Casimir inequalities for a spin-(5/2, ½) Heisenberg strip with two sites and two triangles per cell

Each cell n ∈ ℤ has spins aₙ and bₙ of lengths 5/2 and ½ (ħ = 1), and

H = Σₙ [2 (aₙ·bₙ + bₙ·aₙ₊₂ + aₙ·aₙ₊₁) + aₙ·aₙ₊₂].

Bound the ground-state energy per cell, e, in exact rationals by adding angular momenta.

Bounds and percentage ranges are rounded outwards (lower ends down, upper ends up), but a fraction's decimal after ≈ is rounded to the nearest. The gap and percentages come from the printed bounds.

Averaged over n, let x = ⟨aₙ·bₙ + bₙ·aₙ₊₂⟩/2, y = ⟨aₙ·aₙ₊₁⟩ and z = ⟨aₙ·aₙ₊₂⟩, so that e = 4x + 2y + z. A block here is two groups of spins, with one coupling inside each and one between them. The pairs in a group of total length A add up to [A(A + 1) − Σs(s + 1)]/2, and groups of lengths A ≥ B have a scalar product in [−B(A + 1), AB]. A block's lowest level, averaged over its images under the lattice's symmetries, is a linear inequality on the means, and a linear program combines these.

Single bonds give x ≥ −7/4, y ≥ −35/4 and z ≥ −35/4, so e ≥ −7 − 35/2 − 35/4 = −133/4 = −33.25.

Blocks of three spins:
- With a₁ + a₃ of length 0, 1, 2, 3, 4 or 5, 6 b₁·(a₁ + a₃) + a₁·a₃ is at least −35/4, −55/4, −59/4, −59/4, −55/4 or −47/4, so 12x + z ≥ −59/4 (the last optimum had −119/4).
- (a₁ + a₂ + a₃)² ≥ 3/4 (spin ½ or more) puts its three pairs' sum at or above (3/4 − 3×35/4)/2, so 2y + z ≥ −51/4 (was −105/4).
- With a₁ + a₃ of length 0, 1, 2, 3, 4 or 5, 8 a₂·(a₁ + a₃) + 5 a₁·a₃ is at least −175/4, −267/4, −339/4, −375/4, −375/4 or −355/4, so 16y + 5z ≥ −375/4 (was −735/4).
Then e = (1/3)(12x + z) + (1/9)(2y + z) + (1/9)(16y + 5z) ≥ −59/12 − 17/12 − 125/12 = −67/4 = −16.75. An optimal point is x = −1, y = −5, z = −11/4.

Blocks of up to four spins:
- With a₁ + a₃ of length 0, 1, 2, 3, 4 or 5, 8 b₁·(a₁ + a₃) + a₁·a₃ is at least −35/4, −63/4, −71/4, −75/4, −75/4 or −71/4, so 16x + z ≥ −75/4.
- With a₂ + a₃ of length 0, 1, 2, 3, 4 or 5, (a₁ + a₄)·(a₂ + a₃) + 3 a₂·a₃ is at least −105/4, −117/4, −117/4, −105/4, −81/4 or −45/4, so 5y + 2z ≥ −117/4 (was −61/2).
Then e = (1/4)(16x + z) + (1/28)(16y + 5z) + (2/7)(5y + 2z) ≥ −75/16 − 375/112 − 117/14 = −459/28 ≈ −16.3929. An optimal point is x = −33/28, y = −165/28, z = 3/28. Such blocks of five or six gain nothing in x, y and z alone.

Bring in the uncoupled p = ⟨aₙ·aₙ₊₃⟩, which must cancel in the end:
- With a₂ + a₃ of length 0, 1, 2, 3, 4 or 5, (a₁ + a₄)·(a₂ + a₃) + 2 a₂·a₃ is at least −35/2, −43/2, −47/2, −47/2, −43/2 or −35/2, so 2y + z ≥ −47/4.
- With a₁ + a₂ of length 0, 1, 2, 3, 4 or 5, −6 a₄·(a₁ + a₂) + 5 a₁·a₂ is at least −175/4, −215/4, −235/4, −235/4, −215/4 or −175/4, so 5y − 6z − 6p ≥ −235/4.
- Of the 36 choices of length for a₁ + a₄ and a₂ + a₃, 5 (a₁ + a₄)·(a₂ + a₃) + 2 a₁·a₄ + 10 a₂·a₃ is least at (0, 0), (4, 2), (5, 2) and (5, 3), the first giving 0 − 35/2 − 175/2 = −105, so 10y + 5z + p ≥ −105/2.
Then e = (1/4)(16x + z) + (3/68)(2y + z) + (1/34)(5y − 6z − 6p) + (3/17)(10y + 5z + p) ≥ −75/16 − 141/272 − 235/136 − 315/34 = −2203/136 ≈ −16.1985. An optimal point is x = −605/544, y = −367/68, z = −65/68, p = 25/4.

Bring in the uncoupled q = ⟨bₙ·aₙ₊₁⟩, r = ⟨bₙ·bₙ₊₁⟩ and t = ⟨aₙ·bₙ₊₁ + bₙ·aₙ₊₃⟩/2, which must cancel in the end:
- Of the 42 choices of length for a₁ + b₁ + b₂ + a₄ and a₂ + a₃, 3 (a₂ + a₃)·(a₁ + b₁ + b₂ + a₄) + a₁·b₁ + a₁·b₂ + a₁·a₄ + b₁·b₂ + b₁·a₄ + b₂·a₄ + 7 a₂·a₃ is least at (0, 0), (5, 2), (6, 2) and (6, 3), the first giving 0 − 19/2 − 245/4 = −283/4, so 8x + 13y + 6z + p + 6q + r + 2t ≥ −283/4.
- With a₁ + b₁ + a₂ of length ½, 3/2, 5/2, 7/2, 9/2 or 11/2, −a₄·(a₁ + b₁ + a₂) + a₁·b₁ + a₁·a₂ + b₁·a₂ is at least −10, −11, −11, −10, −8 or −5, so x + y − z − p + q − t ≥ −11.
- Of the 36 choices of length for a₁ + b₁ + a₄ and a₂ + a₃, 33 (a₂ + a₃)·(a₁ + b₁ + a₄) + 12 (a₁·b₁ + a₁·a₄ + b₁·a₄) + 73 a₂·a₃ is least at (½, 0), (9/2, 2) and (11/2, 2), the first giving 0 − 105 − 2555/4 = −2975/4, so 45x + 139y + 66z + 12p + 33q + 12t ≥ −2975/4.
- With a₁ + b₁ and b₂ + a₄ of lengths (2, 2), (2, 3), (3, 2) or (3, 3), −3 (a₁ + b₁)·(b₂ + a₄) + 2 a₁·b₁ + 3 b₂·a₄ is at least −12 − 7/2 − 21/4 = −83/4, −18 − 7/2 + 15/4 = −71/4, −18 + 5/2 − 21/4 = −83/4 or −27 + 5/2 + 15/4 = −83/4, so 5x − 3p − 3r − 6t ≥ −83/4.
- b₁·a₂ ≤ ½×5/2, so q ≤ 5/4.
Then e = (297/3818)(8x + 13y + 6z + p + 6q + r + 2t) + (150/1909)(x + y − z − p + q − t) + (25/3818)(45x + 139y + 66z + 12p + 33q + 12t) + (343/1909)(16x + z) + (99/3818)(5x − 3p − 3r − 6t) − (2907/3818)q ≥ −84051/15272 − 1650/1909 − 74375/15272 − 25725/7636 − 99/184 − 14535/15272 = −61457/3818 ≈ −16.0966.

All two-group blocks of up to six among nine consecutive spins (ordered a₁, b₁, a₂, …), with 13 unknowns, give e ≥ −15.9037 from 13 inequalities, a separate certificate that is not printed. The uncoupled p, q, r and t were picked with hindsight, by trying subsets of the means in this program's certificate.

From above, take products of blocks in which two groups at full length are coupled to their least total spin. The projection theorem gives the moments, and a bond between blocks has their product. Periods of 1, 2, 3 and 4 cells were searched.
- Single spins, repeated every two cells: point a₁, b₂ up and b₁, a₂ down. Then x = −5/4, y = −25/4 and z = 25/4, so e ≤ −45/4 = −11.25.
- Pairs: nothing lower was found.
- Up to four spins, repeated every four cells: couple a₂ + a₄ (spin 5) with b₂ + a₃ (spin 3) to total spin 2, pointing down, so that, for example, ⟨a₂·b₂⟩ = −3/2, ⟨a₂·a₃⟩ = −15/2, ⟨aᶻ₂⟩ = −2, ⟨bᶻ₂⟩ = 1/3 and ⟨aᶻ₃⟩ = 5/3; point a₁, b₄ up and b₁, b₃ down. Then x = (−2×5/4 − 2×3/2 − 2×5/6 − 2×1)/8 = −55/48, y = (−2×5 − 2×15/2)/4 = −25/4 and z = (2×25/6 + 25/4 + 4)/4 = 223/48, so e ≤ −199/16 = −12.4375.

Numerically, locally translation-invariant density matrices on 7 spins certify e ≥ −15.276 (5 s for the best cluster tried), and a matrix-product state of bond dimension 32 certifies e ≤ −14.886 (2 s). The gap between the rational bounds −15.9037 (from all two-group blocks) and −199/16 is 3.47, about 23% of |e| ≈ 14.886. By the numerical bounds, the rational lower bound's own error is 18 to 30% of that gap.

The matrix-product state has x = −1.268, y = −6.123, z = 2.432, p = −0.057, q = 1.226, r = −0.217 and t = 0.561 (uncertified). Its excess over −61457/3818, which includes its own error, is the sum of each inequality's slack times its multiplier:

inequality | slack | multiplier | product
8x + 13y + 6z + p + 6q + r + 2t ≥ −283/4 | 3.803 | 297/3818 | 0.296
x + y − z − p + q − t ≥ −11 | 1.899 | 150/1909 | 0.149
45x + 139y + 66z + 12p + 33q + 12t ≥ −2975/4 | 42.611 | 25/3818 | 0.279
16x + z ≥ −75/4 | 0.894 | 343/1909 | 0.161
5x − 3p − 3r − 6t ≥ −83/4 | 11.866 | 99/3818 | 0.308
q ≤ 5/4 | 0.024 | 2907/3818 | 0.018

These products, from the rounded means, add up to 1.211.